Rotating before bounding: the Majorana–Hubbard model on a graph of eight sites and eight bonds

The γᵢ are Hermitian, with γᵢγⱼ + γⱼγᵢ = 2δᵢⱼ, and act on 16 states, of both fermion parities. A string is a Hermitian product such as iγ₁γ₂, and squares to 1. Enclose the lowest eigenvalue E₀ of
  (a) H = 3iγ₁γ₂ + 2iγ₂γ₃ − 2iγ₃γ₄ + 3iγ₄γ₅ + 2iγ₄γ₆ + 2iγ₅γ₇ + 2iγ₆γ₇ + 2iγ₇γ₈ + γ₄γ₅γ₆γ₇
  (b) H = −iγ₁γ₂ + 2iγ₂γ₃ + iγ₃γ₄ + 2iγ₄γ₅ + 2iγ₄γ₆ + 2iγ₅γ₇ + 2iγ₆γ₇ + 2iγ₇γ₈ − γ₄γ₅γ₆γ₇

Bounds, including intermediate ones, are rounded outwards (lower ones down, upper ones up). Percentages come from the rounded numbers as printed.

(a) A sum Σ aP of mutually anticommuting strings squares to Σ a², so it is at least −√(Σ a²). Splitting the terms into such groups,
  3iγ₁γ₂ + 2iγ₂γ₃ ≥ −√(9 + 4) = −√13
  −2iγ₃γ₄ + 3iγ₄γ₅ + 2iγ₄γ₆ ≥ −√(4 + 9 + 4) = −√17
  2iγ₅γ₇ + 2iγ₆γ₇ + 2iγ₇γ₈ ≥ −√(4 + 4 + 4) = −2√3
  γ₄γ₅γ₆γ₇ ≥ −1
and E₀ ≥ −1 − 2√3 − √13 − √17 ≥ −12.1928.

A unitary U = exp(iθG/2) keeps the spectrum but changes this bound, so G and θ can be chosen to improve it. A string P that anticommutes with G becomes U†PU = cP + i·sPG, where c = cos θ and s = sin θ. G = iγ₄γ₇ with c = 0.6, s = 0.8 sends
  −2iγ₃γ₄ → −(6i/5)γ₃γ₄ + (8i/5)γ₃γ₇, 3iγ₄γ₅ → (9i/5)γ₄γ₅ + (12i/5)γ₅γ₇, 2iγ₄γ₆ → (6i/5)γ₄γ₆ + (8i/5)γ₆γ₇, 2iγ₅γ₇ → (6i/5)γ₅γ₇ − (8i/5)γ₄γ₅, 2iγ₆γ₇ → (6i/5)γ₆γ₇ − (8i/5)γ₄γ₆, 2iγ₇γ₈ → (6i/5)γ₇γ₈ + (8i/5)γ₄γ₈
and gives H′ = 3iγ₁γ₂ + 2iγ₂γ₃ − (6i/5)γ₃γ₄ + (8i/5)γ₃γ₇ + (i/5)γ₄γ₅ + (18i/5)γ₅γ₇ − (2i/5)γ₄γ₆ + (14i/5)γ₆γ₇ + (6i/5)γ₇γ₈ + (8i/5)γ₄γ₈ + γ₄γ₅γ₆γ₇.

Grouping again,
  3iγ₁γ₂ + 2iγ₂γ₃ ≥ −3.606
  −(6i/5)γ₃γ₄ + γ₄γ₅γ₆γ₇ + (8i/5)γ₄γ₈ ≥ −2.237
  (i/5)γ₄γ₅ − (2i/5)γ₄γ₆ ≥ −0.448
  (8i/5)γ₃γ₇ + (18i/5)γ₅γ₇ + (14i/5)γ₆γ₇ + (6i/5)γ₇γ₈ ≥ −4.98
so E₀ ≥ −11.271.

For an upper bound, use the original H and start from the uniform mixture with iγ₁γ₂ = iγ₄γ₅ = iγ₇γ₈ = −1. Apply U in turn for
  G = iγ₆γ₈, c₁ = 3/5, s₁ = 4/5
  G = iγ₁γ₃, c₂ = 4/5, s₂ = −3/5
  G = iγ₃γ₅, c₃ = 12/13, s₃ = −5/13
  G = iγ₅γ₈, c₄ = 24/25, s₄ = 7/25
Only products of the fixed strings have nonzero means in the starting state, so ⟨iγ₁γ₂⟩ = −c₂ = −4/5, ⟨iγ₂γ₃⟩ = s₂c₃ = −36/65, ⟨iγ₃γ₄⟩ = −s₃ = 5/13, ⟨iγ₄γ₅⟩ = −c₃c₄ = −288/325, ⟨iγ₄γ₆⟩ = 0, ⟨iγ₅γ₇⟩ = −c₁s₄ = −21/125, ⟨iγ₆γ₇⟩ = −s₁ = −4/5, ⟨iγ₇γ₈⟩ = −c₁c₄ = −72/125, ⟨γ₄γ₅γ₆γ₇⟩ = −s₁c₃c₄ = −1152/1625. This gives ⟨H⟩ = 3·(−4/5) + 2·(−36/65) − 2·(5/13) + 3·(−288/325) + 2·(−21/125) + 2·(−4/5) + 2·(−72/125) − 1152/1625 = −3488/325 ≤ −10.7323.

Hence −11.271 ≤ E₀ ≤ −10.7323, a gap of 5.0% of the trial energy's depth below the spectrum's mean (at 0). Numerically (uncertified) E₀ ≈ −10.9240, so the lower bound has 64% of the slack.

(b) Grouping the terms,
  −iγ₁γ₂ + 2iγ₂γ₃ ≥ −√(1 + 4) = −√5
  iγ₃γ₄ + 2iγ₄γ₅ + 2iγ₄γ₆ ≥ −√(1 + 4 + 4) = −3
  2iγ₅γ₇ + 2iγ₆γ₇ + 2iγ₇γ₈ ≥ −√(4 + 4 + 4) = −2√3
  −γ₄γ₅γ₆γ₇ ≥ −1
and E₀ ≥ −4 − 2√3 − √5 ≥ −9.7002.

G = iγ₄γ₇ with c = 0.6, s = −0.8 sends
  iγ₃γ₄ → (3i/5)γ₃γ₄ + (4i/5)γ₃γ₇, 2iγ₄γ₅ → (6i/5)γ₄γ₅ − (8i/5)γ₅γ₇, 2iγ₄γ₆ → (6i/5)γ₄γ₆ − (8i/5)γ₆γ₇, 2iγ₅γ₇ → (6i/5)γ₅γ₇ + (8i/5)γ₄γ₅, 2iγ₆γ₇ → (6i/5)γ₆γ₇ + (8i/5)γ₄γ₆, 2iγ₇γ₈ → (6i/5)γ₇γ₈ − (8i/5)γ₄γ₈
and gives H′ = −iγ₁γ₂ + 2iγ₂γ₃ + (3i/5)γ₃γ₄ + (4i/5)γ₃γ₇ + (14i/5)γ₄γ₅ − (2i/5)γ₅γ₇ + (14i/5)γ₄γ₆ − (2i/5)γ₆γ₇ + (6i/5)γ₇γ₈ − (8i/5)γ₄γ₈ − γ₄γ₅γ₆γ₇.
G = γ₄γ₅γ₆γ₈ with c = 0.6, s = 0.8 sends
  (3i/5)γ₃γ₄ → (9i/25)γ₃γ₄ − 0.48γ₃γ₅γ₆γ₈, −(2i/5)γ₅γ₇ → −(6i/25)γ₅γ₇ + 0.32γ₄γ₆γ₇γ₈, −(2i/5)γ₆γ₇ → −(6i/25)γ₆γ₇ − 0.32γ₄γ₅γ₇γ₈, (6i/5)γ₇γ₈ → (18i/25)γ₇γ₈ − 0.96γ₄γ₅γ₆γ₇, −γ₄γ₅γ₆γ₇ → −0.6γ₄γ₅γ₆γ₇ − (4i/5)γ₇γ₈
and gives H″ = −iγ₁γ₂ + 2iγ₂γ₃ + (9i/25)γ₃γ₄ − 0.48γ₃γ₅γ₆γ₈ + (4i/5)γ₃γ₇ + (14i/5)γ₄γ₅ − (6i/25)γ₅γ₇ + 0.32γ₄γ₆γ₇γ₈ + (14i/5)γ₄γ₆ − (6i/25)γ₆γ₇ − 0.32γ₄γ₅γ₇γ₈ − (2i/25)γ₇γ₈ − 1.56γ₄γ₅γ₆γ₇ − (8i/5)γ₄γ₈.

Grouping again,
  −iγ₁γ₂ + 2iγ₂γ₃ ≥ −2.237
  (9i/25)γ₃γ₄ + (14i/5)γ₄γ₅ + (14i/5)γ₄γ₆ − (8i/5)γ₄γ₈ − 0.48γ₃γ₅γ₆γ₈ ≥ −4.313
  (4i/5)γ₃γ₇ − 1.56γ₄γ₅γ₆γ₇ − 0.32γ₄γ₅γ₇γ₈ + 0.32γ₄γ₆γ₇γ₈ ≥ −1.811
  −(6i/25)γ₅γ₇ − (6i/25)γ₆γ₇ − (2i/25)γ₇γ₈ ≥ −0.349
so E₀ ≥ −8.71.

For an upper bound, use the original H and start from the uniform mixture with iγ₂γ₃ = iγ₄γ₆ = iγ₇γ₈ = −1. Apply U in turn for
  G = iγ₅γ₈, c₁ = 3/5, s₁ = 4/5
  G = iγ₁γ₃, c₂ = 15/17, s₂ = −8/17
  G = iγ₆γ₈, c₃ = 24/25, s₃ = 7/25
  G = iγ₃γ₆, c₄ = 40/41, s₄ = 9/41
Then ⟨iγ₁γ₂⟩ = −s₂ = 8/17, ⟨iγ₂γ₃⟩ = −c₂c₄ = −600/697, ⟨iγ₃γ₄⟩ = −c₃s₄ = −216/1025, ⟨iγ₄γ₅⟩ = 0, ⟨iγ₄γ₆⟩ = −c₃c₄ = −192/205, ⟨iγ₅γ₇⟩ = −s₁ = −4/5, ⟨iγ₆γ₇⟩ = −c₁s₃c₄ = −168/1025, ⟨iγ₇γ₈⟩ = −c₁c₃ = −72/125, ⟨γ₄γ₅γ₆γ₇⟩ = s₁c₃c₄ = 768/1025. This gives ⟨H⟩ = −8/17 + 2·(−600/697) − 216/1025 + 2·(−192/205) + 2·(−4/5) + 2·(−168/1025) + 2·(−72/125) − 768/1025 ≤ −8.1052.

Hence −8.71 ≤ E₀ ≤ −8.1052, a gap of 7.5% of the trial energy's depth below the spectrum's mean (at 0). Numerically E₀ ≈ −8.2699, so the lower bound has 73% of the slack.